CH₃⁸⁺ as an irregular planar cluster: a lower bound from the local energy of a combination of Slater functions

An electron moves around these fixed nuclei, with positions (x, y, z) in bohr:
  1: charge 6 at (0, 0, 0)
  2: charge 1 at (0.04, −0.22, 0)
  3: charge 1 at (0.22, −0.1, 0)
  4: charge 1 at (−0.14, −0.13, 0)
E is the ground-state energy. In atomic units, without the constant repulsion between the nuclei, H = −∇²/2 + V, where V is the sum over the nuclei of −(charge)/(distance from the nucleus). Write Δ for ∇².
A variational calculation with many Gaussians gives E ≈ −30.171 (computed). The task is to prove a lower bound without a basis set.

Terms that are alike share a coefficient, and are written as sums:
  Σ is over all the nuclei
  Σ_B is over nucleus 2
  Σ_D is over nucleus 4
  Σ_K is over the pair (1, 2), 0.22 apart
  Σ_L is over the pair (1, 4), 0.19 apart
  Σ_M is over the pair (2, 3), 0.22 apart
  Σ_N is over the pair (2, 4), 0.20 apart
Inside a sum, a is the electron's distance from the first nucleus and b from the second. So |∇a| = 1 and Δa = 2/a, and c = ∇a·∇b is the cosine of the angle between the directions to the two nuclei. Also r² = x² + y² + z².

For a positive function P, which may have cusps but no kink across a surface, the local energy of φ = P is
  W = Hφ/φ = V − ΔP/(2P).
For any state ψ, integration by parts gives ⟨ψ|H − W|ψ⟩ = ∫|∇ψ − ψ∇φ/φ|²/2 ≥ 0, so E ≥ inf W (Barta's inequality). If P is a linear combination of fixed functions, W ≥ a given bound is one linear constraint on the coefficients for each point, so the best bound comes from linear programs, and needs no integrals. Only a few constraints are active. Adding a multiple of f to P changes W at the rate ((V − W)f − Δf/2)/P. The sum of these rates, weighted by the active constraints' Lagrange multipliers, is the rate at which the best bound starts to change, so it gives the coefficient's sign. The exception is an f that outgrows P far away, as a negative coefficient would then make P negative. Limits are for ε → 0⁺. Where W diverges, the constraint is that its leading coefficient is not negative, and the rates are those of that coefficient. The rates use the printed coefficients. Multipliers and optimized values are only computed. The multipliers add up to 1, apart from those where W diverges, and negligible ones are left out. “Proved” means that P > 0 and W ≥ the bound were verified for all configurations by interval arithmetic on boxes, with 1/r as a coordinate far away, and with each pole bounded through its coefficient. Proved bounds are rounded down, and the gaps and their percentages come from the bounds and E as printed.

Far away, W tends to −k²/2 if P falls off as exp(−kr), so the bound can only approach E if k ≤ √(−2E) ≈ 7.77. Start with equal orbitals on all the nuclei, P = Σ(exp(−7.2a)). At a nucleus, W has a pole with coefficient 7.2/P minus the charge. For one nucleus of each kind:
  nucleus 1: P ≈ 1.628, coefficient −1.577
  nucleus 2: P ≈ 1.645, coefficient 3.377
  nucleus 3: P ≈ 1.460, coefficient 3.932
  nucleus 4: P ≈ 1.562, coefficient 3.609
A negative pole leaves W unbounded below, so this gives no bound.

Each new term comes from a scan of simple ones, with exponents and constants sized from the variational calculation. Every candidate in turn is added, with all the coefficients roughly optimized, and is set aside if that fails or makes them very large. One of the rest is picked by how close its bound comes to the computed E, with a penalty for a long formula. The other candidates shown are sampled afterwards, favouring those that gain, but leaving out any that beat it or nearly tie. Pairs of the candidates shown are tried too, though some may be skipped. A pair is kept only if it looks clearly better than those tried that include the term picked and have no tiny coefficient. The search also tries dropping a term that it added earlier. These tries are reported only when they are adopted.

Round 1. About 180 candidates are tried for a term βf, including these:
  f = Σ_D(a³ exp(−7.2a)), Δf = Σ_D((12a − 57.6a² + 51.84a³) exp(−7.2a)). It outgrows P far away, so β ≥ 0.
  f = Σ_L(ab exp(−10a − 10b)), Δf = Σ_L((2a/b + 2b/a − 20a(2 + c) − 20b(2 + c) + 2c + 200ab(1 + c)) exp(−10a − 10b)).
  f = Σ_K(exp(−7.2a)/(0.5 + b)), Δf = Σ_K((−14.4/(a(0.5 + b)) + 51.84/(0.5 + b) − 2/(b(0.5 + b)²) + 14.4c/(0.5 + b)² + 2/(0.5 + b)³) exp(−7.2a)).
  f = Σ_M(exp(−7.2a)/(0.2 + b)), Δf = Σ_M((−14.4/(a(0.2 + b)) + 51.84/(0.2 + b) − 2/(b(0.2 + b)²) + 14.4c/(0.2 + b)² + 2/(0.2 + b)³) exp(−7.2a)).
With all the coefficients optimized again:
  f | best β | bound
  Σ_D(a³ exp(−7.2a)) | no bound
  Σ_L(ab exp(−10a − 10b)) | −190 | −65
  Σ_K(exp(−7.2a)/(0.5 + b)) | 6.9 | −35
  Σ_M(exp(−7.2a)/(0.2 + b)) | no bound
Keep Σ_K(exp(−7.2a)/(0.5 + b)), so that P = Σ(exp(−7.2a)) + β Σ_K(exp(−7.2a)/(0.5 + b)).
With β = 7, E ≥ −34.9 is proved, which leaves a gap of 4.7 to the computed E.
At the optimum, the active constraint is:
  (1) (0.17, 0.09, 0), 0.19 from nucleus 1: multiplier 1

Round 2. About 180 candidates are tried for a term γf, including these:
  f = Σ_L(a² exp(−7.2b)), Δf = Σ_L((6 − 14.4a²/b + 51.84a² − 28.8ac) exp(−7.2b)). It outgrows P far away, so γ ≥ 0.
  f = Σ_L(b² exp(−7.2a)), Δf = Σ_L((6 − 14.4b²/a + 51.84b² − 28.8bc) exp(−7.2a)). It outgrows P far away, so γ ≥ 0.
  f = Σ_L((a² − b²) exp(−20a)), Δf = Σ_L((−120a + 40b²/a + 400a² − 400b² + 80bc) exp(−20a)).
  f = exp(−7.2√(0.03 + r²)), Δf = (51.84r²/(0.03 + r²) + 7.2r²/((0.03 + r²)√(0.03 + r²)) − 21.6/√(0.03 + r²)) exp(−7.2√(0.03 + r²)).
  f = Σ_L(exp(−7.2a − 3.6b)), Δf = Σ_L((−14.4/a − 7.2/b + 12.96(5 + 4c)) exp(−7.2a − 3.6b)).
  f = Σ_M(a exp(−7.2b)), Δf = Σ_M((2/a − 14.4a/b + 51.84a − 14.4c) exp(−7.2b)). It outgrows P far away, so γ ≥ 0.
With all the coefficients optimized again:
  f | rate at (1) | best γ | bound
  Σ_L(a² exp(−7.2b)) | −0.018 | no gain (meaning under about 1% of what is left to gain)
  Σ_L(b² exp(−7.2a)) | 0.28 | 0.23 | −34.8
  Σ_L((a² − b²) exp(−20a)) | 0.029 | 20 | −34.4
  exp(−7.2√(0.03 + r²)) | 0.72 | 3.9 | −33.1
  Σ_L(exp(−7.2a − 3.6b)) | −0.42 | −0.12 | −34.8
  Σ_M(a exp(−7.2b)) | 0.35 | 0.29 | −34.8
Keep exp(−7.2√(0.03 + r²)), so that P = Σ(exp(−7.2a)) + β Σ_K(exp(−7.2a)/(0.5 + b)) + γ exp(−7.2√(0.03 + r²)).
With γ = 4 and β = 7, E ≥ −33.3 is proved, which leaves a gap of 3.1.

Round 3. So far k = 7.2. Try other values in P = Σ(exp(−ka)) + β Σ_K(exp(−ka)/(0.5 + b)) + γ exp(−k√(0.03 + r²)), optimizing the coefficients for each:
  k = 5.5: no bound
  k = 6.2: −35.07
  k = 6.7: −34.11
  k = 7.2: −33.14
  k = 7.3: −32.95
  k = 7.7: −33.91
Keep k = 7.3, so that P = Σ(exp(−7.3a)) + β Σ_K(exp(−7.3a)/(0.5 + b)) + γ exp(−7.3√(0.03 + r²)).
With γ = 4 and β = 6, E ≥ −33 is proved, which leaves a gap of 2.8.
At the optimum, the active constraints are:
  (1) (0.1, −0.17, 0.25), 0.26 from nucleus 2: multiplier 0.89
  (2) (−0.01, 0.04, 0), 0.041 from nucleus 1: multiplier 0.11

Round 4. About 180 candidates are tried for a term δf, including these:
  f = Σ_K(exp(−3.65a − 7.3b)), Δf = Σ_K((−7.3/a − 14.6/b + 13.3225(5 + 4c)) exp(−3.65a − 7.3b)).
  f = Σ_B(exp(−7.3a)/(0.2 + a)), Δf = Σ_B((−14.6/(a(0.2 + a)) + 53.29/(0.2 + a) − 2/(a(0.2 + a)²) + 14.6/(0.2 + a)² + 2/(0.2 + a)³) exp(−7.3a)).
  f = Σ_N(a² exp(−7.3b)), Δf = Σ_N((6 − 14.6a²/b + 53.29a² − 29.2ac) exp(−7.3b)). It outgrows P far away, so δ ≥ 0.
  f = Σ_M((a + b) exp(−3.65a − 3.65b)), Δf = Σ_M((2/a − 7.3(a + b)/a + 2/b − 7.3(a + b)/b − 14.6(1 + c) + 26.645(1 + c)(a + b)) exp(−3.65a − 3.65b)). It outgrows P far away, so δ ≥ 0.
  f = Σ_K((b² − a²) exp(−10b)), Δf = Σ_K((20a²/b − 60b − 100a² + 40ac + 100b²) exp(−10b)).
  f = Σ_L(ab exp(−3.65a − 3.65b)), Δf = Σ_L((2a/b + 2b/a − 7.3a(2 + c) − 7.3b(2 + c) + 2c + 26.645ab(1 + c)) exp(−3.65a − 3.65b)). It outgrows P far away, so δ ≥ 0.
With all the coefficients optimized again:
  f | rates at (1), (2) | weighted sum | best δ | bound
  Σ_K(exp(−3.65a − 7.3b)) | −0.28, −1.0 | −0.36 | −2.0 | −32.33
  Σ_B(exp(−7.3a)/(0.2 + a)) | −1.5, −5.2 | −1.9 | −0.13 | −32.69
  Σ_N(a² exp(−7.3b)) | 0.00057, −0.22 | −0.024 | no gain
  Σ_M((a + b) exp(−3.65a − 3.65b)) | 0.85, −1.0 | 0.65 | no gain
  Σ_K((b² − a²) exp(−10b)) | 0.044, −0.043 | 0.034 | 2.6 | −32.87
  Σ_L(ab exp(−3.65a − 3.65b)) | 0.10, −0.24 | 0.063 | no gain
Keep Σ_K(exp(−3.65a − 7.3b)), so that P = Σ(exp(−7.3a)) + β Σ_K(exp(−7.3a)/(0.5 + b)) + γ exp(−7.3√(0.03 + r²)) + δ Σ_K(exp(−3.65a − 7.3b)).
With δ = −2, γ = 4 and β = 5.4, E ≥ −32.4 is proved, which leaves a gap of 2.2.
At the optimum, the active constraints are:
  (1) (0.09, −0.16, 0.17), 0.19 from nucleus 2: multiplier 0.92
  (2) (−0.01, 0.04, 0), 0.041 from nucleus 1: multiplier 0.08

Round 5. About 180 candidates are tried for a term ηf, including these:
  f = y exp(−10√(0.1 + r²)), Δf = (100r²y/(0.1 + r²) + 10r²y/((0.1 + r²)√(0.1 + r²)) − 50y/√(0.1 + r²)) exp(−10√(0.1 + r²)).
  f = Σ_M(exp(−3.65a − 3.65b)/(a + b)), Δf = Σ_M((−7.3/(a(a + b)) − 7.3/(b(a + b)) + 26.645(1 + c)/(a + b) − 2/(a(a + b)²) − 2/(b(a + b)²) + 14.6(1 + c)/(a + b)² + 4(1 + c)/(a + b)³) exp(−3.65a − 3.65b)).
  f = Σ_N((a − b)² exp(−3.65a − 3.65b)), Δf = Σ_N((4(a − b)/a − 7.3(a − b)²/a − 4(a − b)/b − 7.3(a − b)²/b + 4(1 − c) + 26.645(1 + c)(a − b)²) exp(−3.65a − 3.65b)).
  f = Σ_N((b² − a²) exp(−10b)), Δf = Σ_N((20a²/b − 60b − 100a² + 40ac + 100b²) exp(−10b)).
With all the coefficients optimized again:
  f | rates at (1), (2) | weighted sum | best η | bound
  y exp(−10√(0.1 + r²)) | −0.042, −0.011 | −0.040 | −14 | −31.92
  Σ_M(exp(−3.65a − 3.65b)/(a + b)) | −1.9, −5.1 | −2.2 | −0.014 | −32.31
  Σ_N((a − b)² exp(−3.65a − 3.65b)) | −0.012, −0.021 | −0.013 | −3.1 | −32.31
  Σ_N((b² − a²) exp(−10b)) | 0.053, 0.063 | 0.054 | 1.5 | −32.26
Keep y exp(−10√(0.1 + r²)), so that P = Σ(exp(−7.3a)) + β Σ_K(exp(−7.3a)/(0.5 + b)) + γ exp(−7.3√(0.03 + r²)) + δ Σ_K(exp(−3.65a − 7.3b)) + ηy exp(−10√(0.1 + r²)).
With η = −14, δ = −2.3, γ = 5 and β = 6.3, E ≥ −31.98 is proved, which leaves a gap of 1.8.
The search went further, but those steps are left out, as each gained little or was not proved.

In all, P = Σ(exp(−7.3a)) + 6.3 Σ_K(exp(−7.3a)/(0.5 + b)) + 5 exp(−7.3√(0.03 + r²)) − 2.3 Σ_K(exp(−3.65a − 7.3b)) − 14y exp(−10√(0.1 + r²))
gives E ≥ −31.98. The gap is 6.0% of the binding energy, −E.